Weighted clusters for the spin-1/2 ring-exchange model on the square lattice with third-neighbour bonds, J = (1, 0.2), K = 0.2

Spins 1/2 sit on the infinite square lattice with third-neighbour bonds. Its 2D cell has one site (A), and A(1,0) is A shifted by (1,0) cells. Each cell's four bonds form two symmetry classes:
class 1, J₁ = 1: A–A(1,0), A–A(0,1) (first neighbours, making a connected net)
class 2, J₂ = 0.2: A–A(2,0), A–A(0,2) (third neighbours, making separate nets)
H = Σ J Sᵢ·Sⱼ + K Σ R counts each bond once, with K = 0.2 and ħ = 1. Each cell has a term R on the ring A–A(0,1)–A(1,1)–A(1,0). It is the cyclic permutation of the four spins plus its inverse. Bound the ground-state energy per site, e.

Bounds are rounded outwards (lower ones down, upper ones up). Unless stated otherwise, gaps and percentages come from the printed numbers.

Let c₁, c₂ be the means of ⟨S·S⟩ over each class and r that of ⟨R⟩ over the rings. Then e = 2c₁ + 0.4 c₂ + 0.2 r. One bond has S·S = −3/4, 1/4 at total spin 0, 1, with levels −0.75, 0.25 in class 1; −0.15, 0.05 in class 2. R lies between −2 and 2. Term by term, e ≥ −2 × 0.75 − 2 × 0.15 − 0.4 = −2.2000.

Any state bounds e from above. These repeat a unit along the given cell vectors, perhaps with commuting or disjoint gates on top, so that interval arithmetic can evaluate them on the infinite lattice.
optimized unit | repeated by | e ≤
two unentangled spins | (1,1) (1,−1) | −0.4 + 10⁻⁶
one 16-site cluster | (4,0) (0,4) | −0.5314
one 16-site cluster joined by three 4-site gates | (4,0) (0,4) | −0.5642

For Anderson's cluster bound, spread one cell's total couplings, 2 for c₁, 0.4 for c₂ and 0.2 for r, over the matching terms in a cluster, to make an operator W. Averaged over its symmetry copies, ⟨W⟩ = e in the ground state, so e ≥ λ for its lowest eigenvalue λ. The weights can be tuned, and other terms added with weights that cancel over equivalent places, since neither changes that average. These are five of 38 clusters tried with tuned weights, each the best trade-off of bound and simplicity in its size range, except IV, picked as a weaker contrast:
I, a class-1 square with four of its 16 neighbours: A, A(1,0), A(1,1), A(0,1), A(−1,0), A(1,2), A(−1,1), A(0,2)
II, A with four of its eight neighbours and four further sites: A, A(1,0), A(−1,0), A(0,1), A(0,−1), A(1,1), A(1,−1), A(−1,1), A(−1,−1)
III, a class-1 square with eight of its 16 neighbours and one further site: A, A(1,0), A(1,1), A(0,1), A(−1,0), A(1,2), A(−1,2), A(−1,1), A(0,2), A(0,−1), A(2,1), A(2,0), A(1,−1)
IV, A with its eight neighbours and four further sites: A, A(1,0), A(−1,0), A(0,1), A(0,−1), A(2,0), A(−2,0), A(0,2), A(0,−2), A(1,1), A(1,−1), A(−1,1), A(−1,−1)
V, a class-1 square with eight of its 16 neighbours and four further sites: A, A(1,0), A(1,1), A(0,1), A(−1,0), A(0,−1), A(2,0), A(1,−1), A(−1,1), A(0,2), A(2,1), A(1,2), A(−1,−1), A(2,−1), A(−1,2), A(2,2)

The table has certified lower bounds on e, with the number of free weights in brackets. The gap is from a row's best bound to the best trial state's energy, relative to 0.6142, that state's depth below the infinite-temperature energy 0.05.
cluster | sites | bonds by class | equal weights | tuned weights | added pair terms | added four-site terms | gap | seconds
I | 8 | 10+4 | −0.7990 | −0.7335 (6) | −0.7155 (12) | −0.6867 (74) | 20% | 0.3
II | 9 | 12+6 | −0.7215 | −0.6877 (2) | −0.6875 (3) | −0.6815 (11) | 19% | 0.2
III | 13 | 18+10 | −0.7552 | −0.6715 (15) | −0.6592 (38) | not run | 15% | 3
IV | 13 | 16+10 | −0.7545 | −0.6785 (4) | −0.6660 (8) | −0.6521 (85) | 14% | 12
V | 16 | 24+16 | −0.7178 | −0.6505 (6) | −0.6448 (14) | not run | 13% | 25
On V, tuned weights close 44% of the gap from −0.7178 and added pair terms 3.7%.

Number the sites of V from 1 to 16. Each row's terms share its weight evenly.
for | terms | equal weight | mean in a ground state of that W | tuned weight
c₁ | 1–2, 1–4, 2–3, 3–4 | 1/3 | −0.240 | 0.72
c₁ | 1–5, 1–6, 2–7, 2–8, 3–11, 3–12, 4–9, 4–10 | 2/3 | −0.107 | 0.788
c₁ | 5–9, 6–8, 7–11, 10–12 | 1/3 | −0.178 | 0.24
c₁ | 5–13, 6–13, 7–14, 8–14, 9–15, 10–15, 11–16, 12–16 | 2/3 | −0.362 | 0.252
c₂ | 1–7, 1–10, 2–5, 2–12, 3–8, 3–9, 4–6, 4–11 | 0.2 | −0.122 | 0.336
c₂ | 5–15, 6–14, 7–16, 8–13, 9–13, 10–16, 11–14, 12–15 | 0.2 | −0.055 | 0.064
r | 1–4–3–2 | 1/45 | −0.352 | 0.044
r | 2–3–11–7, 4–10–12–3, 5–9–4–1, 6–1–2–8 | 4/45 | −0.785 | 0.105
r | 3–12–16–11, 8–2–7–14, 9–15–10–4, 13–5–1–6 | 4/45 | −1.712 | 0.051
Equal weights let c₁ be −0.362 on 5–13 but −0.107 on the equivalent 1–5. Tuning gives these two terms the weights 0.032 and 0.099, and both means become −0.205 in a mixture of the tuned W's lowest states. For total Sᶻ = 0, 1, 2, 3, 4, W's lowest levels are −0.6505, −0.6485, −0.6453, −0.5863, −0.5385, and no other sector goes below the least of them. With these rounded weights, interval Cholesky factorization proves W ≥ −0.6506, so e ≥ −0.6506. The table's −0.6505 comes from a separate certificate, with the weights tuned to seven decimals.

That optimum still tells apart operators that the lattice makes equivalent. Added terms equalize the sets (a), (b) and (c) in turn, each the best of up to four tried, using four of the eight further free weights.
set | added terms | mean just before its turn | weight
(a) | S·S on 1–16, 2–15, 3–13, 4–14 | 0.049 | −0.049
(a) | S·S on 5–12, 6–11, 7–10, 8–9 | 0.116 | 0.049
(b) | S·S on 1–11, 1–12, 2–9, 2–10, 3–5, 3–6, 4–7, 4–8 | −0.009 | 0.08
(b) | S·S on 1–14, 1–15, 2–13, 2–16, 3–14, 3–15, 4–13, 4–16 | −0.018 | −0.01
(b) | S·S on 5–8, 5–10, 6–7, 6–9, 7–12, 8–11, 9–12, 10–11 | −0.029 | −0.07
(c) | S·S on 5–11, 6–12, 7–9, 8–10 | −0.022 | 0.033
(c) | S·S on 5–14, 6–15, 7–13, 8–16, 9–16, 10–13, 11–15, 12–14 | −0.087 | −0.033
The nine earlier weights are now 0.668, 0.838, 0.209, 0.285, 0.365, 0.035, 0.039, 0.102, 0.059. With this rounding, W ≥ −0.6452, so e ≥ −0.6452, a gain of 0.0054. With unrounded weights, the three steps bring 72%, 8% and 20% of the gain. The table's −0.6448 comes from a separate certificate, with all 14 free weights tuned to seven decimals.

The best lower bound is the table's entry for V with added pair terms, whose certificate isn't printed. So −0.6448 ≤ e ≤ −0.5642, which is 0.1642 to 0.2448 below the unentangled state's −0.4. Diagonalizing 18 sites with periods (3,3) (3,−3) gives an uncertified −0.6324.
uncertified mean | optimum of cluster V | best trial state | difference × coefficient in e
c₁ | −0.2037 | −0.3003 | −0.1932
c₂ | −0.1137 | 0.1626 | 0.1105
r | −0.9593 | −0.1436 | 0.1631
The last column adds up to 0.0804, which differs from cluster V's gap of 0.0806 owing to rounding.

Retuning cluster III, without added terms, at other values of K gives these bounds, beside its uncertified means:
K | e ≥ | c₁ | c₂ | r
−0.4 | −0.9597 | −0.30 | 0.04 | 0.95
−0.2 | −0.7770 | −0.32 | 0.09 | 0.86
0 | −0.6339 | −0.35 | 0.19 | 0.49
0.4 | −0.8918 | −0.19 | −0.13 | −1.14
0.6 | −1.1251 | −0.18 | −0.12 | −1.19
1 | −1.6095 | −0.17 | −0.09 | −1.23
Used as a trial state at another K, the original ground state has energy e + (r)(K − 0.2), which can't be below that row's bound. Since e ≤ −0.5642, K = 1 gives r ≥ (−1.6095 + 0.5642)/0.8 ≥ −1.307 and K = 0 gives r ≤ (−0.6339 + 0.5642)/(−0.2) ≤ 0.349.